Order of two Bloch levels at X in a simple cubic lattice with space group P4̄3m

A particle in the infinite continuum has H = −∇² + V, with

V = −0.2 C₁ + 0.8 C₂ − 0.8 C₃
C₁ = cos(x + y) + cos(x − y) + cyclic
C₂ = cos x cos y cos z
C₃ = sin x sin y sin z

Lengths are in units of a/2π and energies of (2πħ/a)²/2m, for a cube of side a. Reciprocal vectors G = (h, j, l) have integer entries, and |G|² = h² + j² + l².

At Bloch vector k = (1/2, 0, 0), sector A is even under (x, y, z) → (x, −z, −y) and (−x, −y, z). Sector B is even under (x, −z, −y), and odd under (−x, −y, z). Bound their lowest levels, E_A and E_B, and Δ = E_B − E_A. “+ cyclic” adds the two images, under x → y → z → x, of all the terms before it in its sum.

Bounds are rounded outwards (lower ones down, upper ones up). Percentages, and bounds on Δ for this V, come from the printed numbers.

Term by term V ≥ −(0.2×6 + 0.8×1 + 0.8×1) = −2.8, and subdividing the cell proves V ≥ v = −2.01.

Sector A has symmetrized waves of kinetic energy 0.25, 1.25, 2.25, …, of which 14 are needed.

function | kinetic energy t | mean square
f₁ = cos(x/2) | 0.25 | 1/2
f₂ = cos(x/2) cos y + cos(x/2) cos z | 1.25 | 1/2
f₃ = cos(3x/2) | 2.25 | 1/2
f₄ = cos(x/2) cos y cos z | 2.25 | 1/8
f₅ = sin(x/2) sin y sin z | 2.25 | 1/8
f₆ = cos(3x/2) cos y + cos(3x/2) cos z | 3.25 | 1/2
f₇ = cos(3x/2) cos y cos z | 4.25 | 1/8
f₈ = sin(3x/2) sin y sin z | 4.25 | 1/8
f₉ = cos(x/2) cos 2y + cos(x/2) cos 2z | 4.25 | 1/2
f₁₀ = cos(x/2) cos 2y cos z + cos(x/2) cos y cos 2z | 5.25 | 1/4
f₁₁ = sin(x/2) sin 2y sin z + sin(x/2) sin y sin 2z | 5.25 | 1/4
f₁₂ = cos(3x/2) cos 2y + cos(3x/2) cos 2z | 6.25 | 1/2
f₁₃ = cos(3x/2) cos 2y cos z + cos(3x/2) cos y cos 2z | 7.25 | 1/4
f₁₄ = sin(3x/2) sin 2y sin z + sin(3x/2) sin y sin 2z | 7.25 | 1/4

C₁f₁ = f₂ + 2 f₄ + f₆
C₂f₁ = (1/2) f₄ + (1/2) f₇
C₃f₁ = (1/2) f₅ + (1/2) f₈
Vf₁ = −0.2 f₂ − 0.4 f₅ − 0.2 f₆ + 0.4 f₇ − 0.4 f₈
C₁f₂ = f₁ + f₂ + f₃ + 2 f₄ + 2 f₇ + (1/2) f₉ + f₁₀ + (1/2) f₁₂
C₂f₂ = (1/4) f₂ + (1/4) f₆ + (1/4) f₁₀ + (1/4) f₁₃
C₃f₂ = (1/4) f₁₁ + (1/4) f₁₄
Vf₂ = −0.2 f₁ − 0.2 f₃ − 0.4 f₄ + 0.2 f₆ − 0.4 f₇ − 0.1 f₉ − 0.2 f₁₁ − 0.1 f₁₂ + 0.2 f₁₃ − 0.2 f₁₄

So f₁ has energy θ = 0.25, and squared couplings (after normalization) w₂ = 0.2² = 0.04, w₅ = 0.4²/4 = 0.04, w₆ = 0.2² = 0.04, w₇ = 0.4²/4 = 0.04 and w₈ = 0.4²/4 = 0.04. Orthogonal to f₁ and f₂, H ≥ t + v ≥ 2.25 − 2.01 = 0.24. So E = −0.01 is a lower bound if the Schur complement of H − E on f₁ and f₂ is nonnegative. Each other function lowers that by at most the product of its couplings over t + v − E, which leaves 1/2 × [[a, b], [b, c]], with
a = 0.26 − 0.04/0.25 − 0.04/1.25 − 0.08/2.25 ≥ 0.032
c = 1.26 − 0.08/0.25 − 0.04/1.25 − 0.05/2.25 − 0.02/3.25 − 0.01/4.25 − 0.04/5.25 ≥ 0.869
|b| = |−0.2 + 0.04/1.25 + 0.04/2.25| ≤ 0.151
As a > 0 and ac ≥ b², E_A ≥ −0.01. From above, f₁ + u f₂ has energy (0.25 − 0.4 u + 1.25 u²)/(1 + u²), and u = 0.19 gives E_A ≤ 0.22.

Sector B starts at t = 0.25, 1.25, 2.25, …, of which 16 are needed.

function | t | mean square
g₁ = sin(x/2) | 0.25 | 1/2
g₂ = sin(x/2) cos y + sin(x/2) cos z | 1.25 | 1/2
g₃ = sin(3x/2) | 2.25 | 1/2
g₄ = cos(x/2) sin y sin z | 2.25 | 1/8
g₅ = sin(x/2) cos y cos z | 2.25 | 1/8
g₆ = sin(3x/2) cos y + sin(3x/2) cos z | 3.25 | 1/2
g₇ = cos(3x/2) sin y sin z | 4.25 | 1/8
g₈ = sin(3x/2) cos y cos z | 4.25 | 1/8
g₉ = sin(x/2) cos 2y + sin(x/2) cos 2z | 4.25 | 1/2
g₁₀ = sin(x/2) cos 2y cos z + sin(x/2) cos y cos 2z | 5.25 | 1/4
g₁₁ = sin(3x/2) cos 2y + sin(3x/2) cos 2z | 6.25 | 1/2
g₁₂ = sin(3x/2) cos 2y cos z + sin(3x/2) cos y cos 2z | 7.25 | 1/4
g₁₃ = cos(x/2) sin 2y sin 2z | 8.25 | 1/8
g₁₄ = sin(x/2) cos 2y cos 2z | 8.25 | 1/8
g₁₅ = cos(3x/2) sin 2y sin 2z | 10.25 | 1/8
g₁₆ = sin(3x/2) cos 2y cos 2z | 10.25 | 1/8

C₁g₁ = −g₂ + 2 g₅ + g₆
C₂g₁ = −(1/2) g₅ + (1/2) g₈
C₃g₁ = (1/2) g₄ − (1/2) g₇
Vg₁ = 0.2 g₂ − 0.4 g₄ − 0.8 g₅ − 0.2 g₆ + 0.4 g₇ + 0.4 g₈
C₁g₅ = (1/2) g₁ − (1/2) g₂ + (1/2) g₆ + (1/2) g₉ − (1/2) g₁₀ + (1/2) g₁₂ + (1/2) g₁₄
C₂g₅ = −(1/8) g₁ + (1/8) g₃ − (1/8) g₉ + (1/8) g₁₁ − (1/8) g₁₄ + (1/8) g₁₆
C₃g₅ = (1/8) g₁₃ − (1/8) g₁₅
Vg₅ = −0.2 g₁ + 0.1 g₂ + 0.1 g₃ − 0.1 g₆ − 0.2 g₉ + 0.1 g₁₀ + 0.1 g₁₁ − 0.1 g₁₂ − 0.1 g₁₃ − 0.2 g₁₄ + 0.1 g₁₅ + 0.1 g₁₆

Here θ = 0.25, and w₂ = 0.2² = 0.04, w₄ = 0.4²/4 = 0.04, w₅ = 0.8²/4 = 0.16, w₆ = 0.2² = 0.04, w₇ = 0.4²/4 = 0.04 and w₈ = 0.4²/4 = 0.04. Keeping g₁ and g₅, with E = −0.83 below 1.25 − 2.01:
a = 1.08 − 0.04/0.07 − 0.04/1.07 − 0.04/2.07 − 0.08/3.07 ≥ 0.425
c = 0.77 − 0.01/0.07 − 0.01/1.07 − 0.01/2.07 − 0.04/3.07 − 0.005/4.07 − 0.01/5.07 − 0.005/6.07 − 0.0125/7.07 − 0.005/9.07 ≥ 0.593
|b| = |−0.2 − 0.02/0.07 − 0.02/2.07| ≤ 0.496
As a > 0 and ac ≥ b², E_B ≥ −0.83. From above, g₁ + u g₅ has energy (0.25 − 0.4 u + 0.5625 u²)/(1 + 0.25 u²), and u = 0.39 gives E_B ≤ 0.18.

So far −1.05 ≤ Δ ≤ 0.19, which leaves the order open. Now let P project on a sector's n functions of least kinetic energy, listed above or not. Ritz's upper bound ignores the rest. Schur's lower bound keeps the couplings to them, but lowers V to −2.01 among them. Aronszajn's lowers W = V + 2.01 ≥ 0 to WP(PWP)⁻¹PW, and also bounds the second level, which Temple's inequality needs.

sector | n | Ritz (upper) | Schur | Aronszajn | Temple | (upper − best lower)/splitting | time
A | 1 | 0.25 | −0.81 | −0.78 | no bound | 683% | 5 ms
A | 5 | 0.192 | 0.134 | 0.138 | 0.079 | 36% | 4 ms
A | 11 | 0.16695 | 0.16612 | 0.16614 | 0.16227 | 0.54% | 5 ms
A | 26 | 0.166386 | 0.166336 | 0.166336 | 0.165913 | 0.033% | 6 ms
A | 64 | 0.16634449 | 0.16634442 | 0.16634442 | 0.16634333 | 4.6×10⁻⁵% | 11 ms
B | 1 | 0.25 | −0.81 | −0.79 | no bound | 689% | 4 ms
B | 5 | 0.08 | −0.05 | −0.04 | −0.24 | 80% | 5 ms
B | 11 | 0.0209 | 0.0136 | 0.0140 | −0.0251 | 4.6% | 5 ms
B | 26 | 0.01567 | 0.01546 | 0.01546 | 0.01315 | 0.14% | 5 ms
B | 64 | 0.01549210 | 0.01549187 | 0.01549187 | 0.01548644 | 0.00015% | 11 ms

Hence −0.15085262 ≤ Δ ≤ −0.15085232, and B is lower. Among all the levels at this k (uncertified), E_A is band 2 and E_B is band 1.

First-order perturbation theory gives Δ = 0, missing the splitting. Second order gives 0.25 − 0.04/1 − 0.04/2 − 0.04/3 − 0.08/4 ≈ 0.1567 for A, which is provably too low, by about 6.4% of |Δ|. For B it gives 0.25 − 0.04/1 − 0.2/2 − 0.04/3 − 0.08/4 ≈ 0.0767, which is provably too high, by about 41% of |Δ|.

With λV in place of V, the two unrounded second-order sums predict Δ ≈ −0.08 λ².

λ | predicted | certified Δ
−1 | −0.0800 | [−0.0400, −0.0399]
0.25 | −0.00500 | [−0.00596, −0.00595]
0.5 | −0.0200 | [−0.0283, −0.0282]
1 | −0.0800 | [−0.151, −0.150]
2 | −0.320 | [−0.740, −0.739]
4 | −1.28 | [−2.41, −2.40]